The order of the levels of the Cornell potential for strangeonium

In the continuum in three dimensions, H = −2∇² + V(r), in GeV and GeV⁻¹, for two quarks of mass 0.5, with V(r) = −0.4/r + 0.2r. A level's label starts with its number of radial nodes plus one. In what order do the lowest levels come, and how short a proof does each step have?

Bounds are rounded outwards (lower ones down, upper ones up), and each staircase's heights away from the curve that it bounds, sometimes with an extra margin. Gaps between levels come from the printed numbers.

At a fixed energy ε, w = √r times the radial function obeys w″ = Qw in the variable ln r, with Q = (ℓ + ½)² + 0.5r²(V − ε). By Sturm's theorem its zeros count the sector's levels below ε, and raising Q can only remove zeros. So a staircase above Q can prove that one level is below ε, and a staircase below Q that the next is above. The table lists consecutive levels from a validated integration, with the running number of states, not counting spin. It then gives the uncertified kinetic energy, the gap to the next level, between the middles of their intervals and relative to the lower one's kinetic energy, a separating ε, and the fewest steps found for the two staircases, with at most 60 each and round radii.

level | E between | states | ⟨T⟩ | gap | ε | steps
1s | 0.8445 and 0.8446 | 1 | 0.396 | 128% | 1.2 | 5 + 4
1p | 1.3514 and 1.3515 | 4 | 0.516 | 58% | 1.5 | 9 + 12
2s | 1.6508 and 1.6509 | 5 | 0.626 | 17% | 1.7 | 46 + 11
1d | 1.7577 and 1.7578 | 10 | 0.635 | 42% | 1.9 | 8 + 12
2p | 2.0274 and 2.0275 | 13 | 0.728 | 12% | 2.09 | 32 + 24
1f | 2.1167 and 2.1168 | 20 | 0.746 | 23% | 2.17 | 17 + 25
3s | 2.2897 and 2.2898 | 21 | 0.823 | 9.0% | – | none found
2d | 2.3638 and 2.3639 | 26 | 0.830 | 9.9% | 2.42 | 32 + 23
1g | 2.4456 and 2.4457 | 35 | 0.849 | – | – | –

Three of these pairs of staircases are written out below. On a step of height ±k², let a be k times its length in ln r. Then y = w′/w becomes k(y + k tanh a)/(k + y tanh a) for +k², and k(y − k tan a)/(k + y tan a) for −k². A finite first step starts w at y = k, and the last step adds a zero if it's entered with y < −k. A wall is an infinitely high step, which starts w at zero or ends the count. Each row gives the radius where a step ends, its height (proved in interval arithmetic), a, the new y and the zeros so far. The proof itself uses unrounded a and y.

For 1p < 1.5, Q = 0.05(45 − 4r − 15r² + 2r³), and a staircase above Q must give at least one zero:
r | height | a | y | zeros
1.75 | 2.26 | – | 1.503 | 0
2.5 | 0.14 | 0.1335 | 1.013 | 0
3.2 | −1.37 | 0.2889 | 0.5290 | 0
4 | −2.79 | 0.3727 | −0.1104 | 0
6.1 | −4.14 | 0.8586 | −2.633 | 0
7 | −1.59 | 0.1735 | −4.502 | 0
8.2 | 5.32 | 0.3649 | −11.63 | 0
11 | 42.41 | 1.913 | 7.603 | 1
∞ | wall | – | – | 1

For 2s > 1.5, Q = 0.05(5 − 4r − 15r² + 2r³), and a staircase below Q must give at most one zero:
r | height | a | y | zeros
0.275 | 0.14 | – | 0.3742 | 0
0.57 | −0.09 | 0.2187 | 0.2408 | 0
0.84 | −0.39 | 0.2422 | 0.07899 | 0
1.1 | −0.75 | 0.2335 | −0.1243 | 0
1.4 | −1.23 | 0.2675 | −0.4418 | 0
1.7 | −1.77 | 0.2583 | −0.8696 | 0
2.1 | −2.56 | 0.3381 | −1.770 | 0
2.65 | −3.69 | 0.4469 | −4.819 | 0
7 | −7.02 | 2.574 | −1.448 | 1
8.1 | −3.61 | 0.2773 | −2.540 | 1
9.7 | 2.56 | 0.2884 | −3.771 | 1
∞ | 19 | – | k ≈ 4.359 | 1

For 1d < 1.9, Q = 0.05(125 − 4r − 19r² + 2r³), and a staircase above Q must give at least one zero:
r | height | a | y | zeros
2.6 | 6.26 | – | 2.502 | 0
3.5 | 1.07 | 0.3075 | 1.633 | 0
4.3 | −1.79 | 0.2754 | 0.9330 | 0
5.1 | −4.22 | 0.3505 | 0.1560 | 0
7.6 | −6.21 | 0.9941 | −3.352 | 0
9.3 | 2.67 | 0.3299 | −8.165 | 0
12.5 | 50.63 | 2.104 | 11.05 | 1
∞ | wall | – | – | 1

For 2p > 1.9, Q = 0.05(45 − 4r − 19r² + 2r³), and a staircase below Q must give at most one zero:
r | height | a | y | zeros
1.1 | 1 | – | 1.000 | 0
1.6 | −0.1 | 0.1185 | 0.6992 | 0
2.05 | −1.3 | 0.2826 | 0.3125 | 0
2.45 | −2.5 | 0.2818 | −0.1375 | 0
2.9 | −3.9 | 0.3330 | −0.8408 | 0
3.4 | −5.5 | 0.3730 | −2.046 | 0
4 | −7.4 | 0.4421 | −5.175 | 0
8 | −11.8 | 2.381 | −0.7836 | 1
8.9 | −9 | 0.3198 | −1.946 | 1
10 | −4.3 | 0.2416 | −3.195 | 1
11.5 | 5.2 | 0.3187 | −4.389 | 1
∞ | 26.3 | – | k ≈ 5.128 | 1

For 1f < 2.17, Q = 12.25 − 0.2r − 1.085r² + 0.1r³, and a staircase above Q must give at least one zero:
r | height | a | y | zeros
2.7 | 12.26 | – | 3.501 | 0
3.5 | 5.77 | 0.6234 | 2.674 | 0
4 | 2.55 | 0.2132 | 2.226 | 0
4.5 | 0.5 | 0.08329 | 1.811 | 0
4.9 | −1.5 | 0.1043 | 1.457 | 0
5.3 | −3.01 | 0.1361 | 1.094 | 0
5.7 | −4.39 | 0.1524 | 0.7146 | 0
6.1 | −5.62 | 0.1608 | 0.3147 | 0
6.6 | −6.64 | 0.2030 | −0.2104 | 0
8 | −7.58 | 0.5296 | −1.908 | 0
8.7 | −5.76 | 0.2013 | −2.861 | 0
9.3 | −3.01 | 0.1157 | −3.789 | 0
10 | 1.76 | 0.09628 | −5.045 | 0
11 | 11.87 | 0.3284 | −7.379 | 0
12.5 | 35.54 | 0.7621 | −17.32 | 0
15.5 | 120.87 | 2.365 | 11.90 | 1
∞ | wall | – | – | 1

For 3s > 2.17, Q = 0.25 − 0.2r − 1.085r² + 0.1r³, and a staircase below Q must give at most two zeros:
r | height | a | y | zeros
0.135 | 0.2 | – | 0.4472 | 0
0.29 | 0.1 | 0.2418 | 0.3910 | 0
0.49 | −0.1 | 0.1659 | 0.2801 | 0
0.63 | −0.3 | 0.1377 | 0.1907 | 0
0.75 | −0.5 | 0.1233 | 0.09978 | 0
0.93 | −0.8 | 0.1924 | −0.07288 | 0
1.05 | −1.1 | 0.1273 | −0.2090 | 0
1.2 | −1.4 | 0.1580 | −0.4090 | 0
1.4 | −1.9 | 0.2125 | −0.7547 | 0
1.55 | −2.3 | 0.1544 | −1.074 | 0
1.75 | −2.9 | 0.2067 | −1.649 | 0
2 | −3.7 | 0.2569 | −2.780 | 0
2.45 | −5.3 | 0.4672 | −10.08 | 0
3.7 | −10.3 | 1.323 | 1.994 | 1
4.2 | −12.4 | 0.4463 | 0.2429 | 1
4.8 | −14.7 | 0.5120 | −1.846 | 1
5.4 | −16.8 | 0.4828 | −5.228 | 1
8.9 | −20.2 | 2.246 | 0.1582 | 2
9.7 | −17 | 0.3549 | −1.351 | 2
10.5 | −12.6 | 0.2813 | −2.670 | 2
11 | −5.8 | 0.1120 | −3.360 | 2
12 | −0.2 | 0.03891 | −4.773 | 2
13.5 | 14.4 | 0.4470 | −6.735 | 2
20.5 | 45.8 | 2.827 | −1.258 | 2
∞ | 401.6 | – | k ≈ 20.04 | 2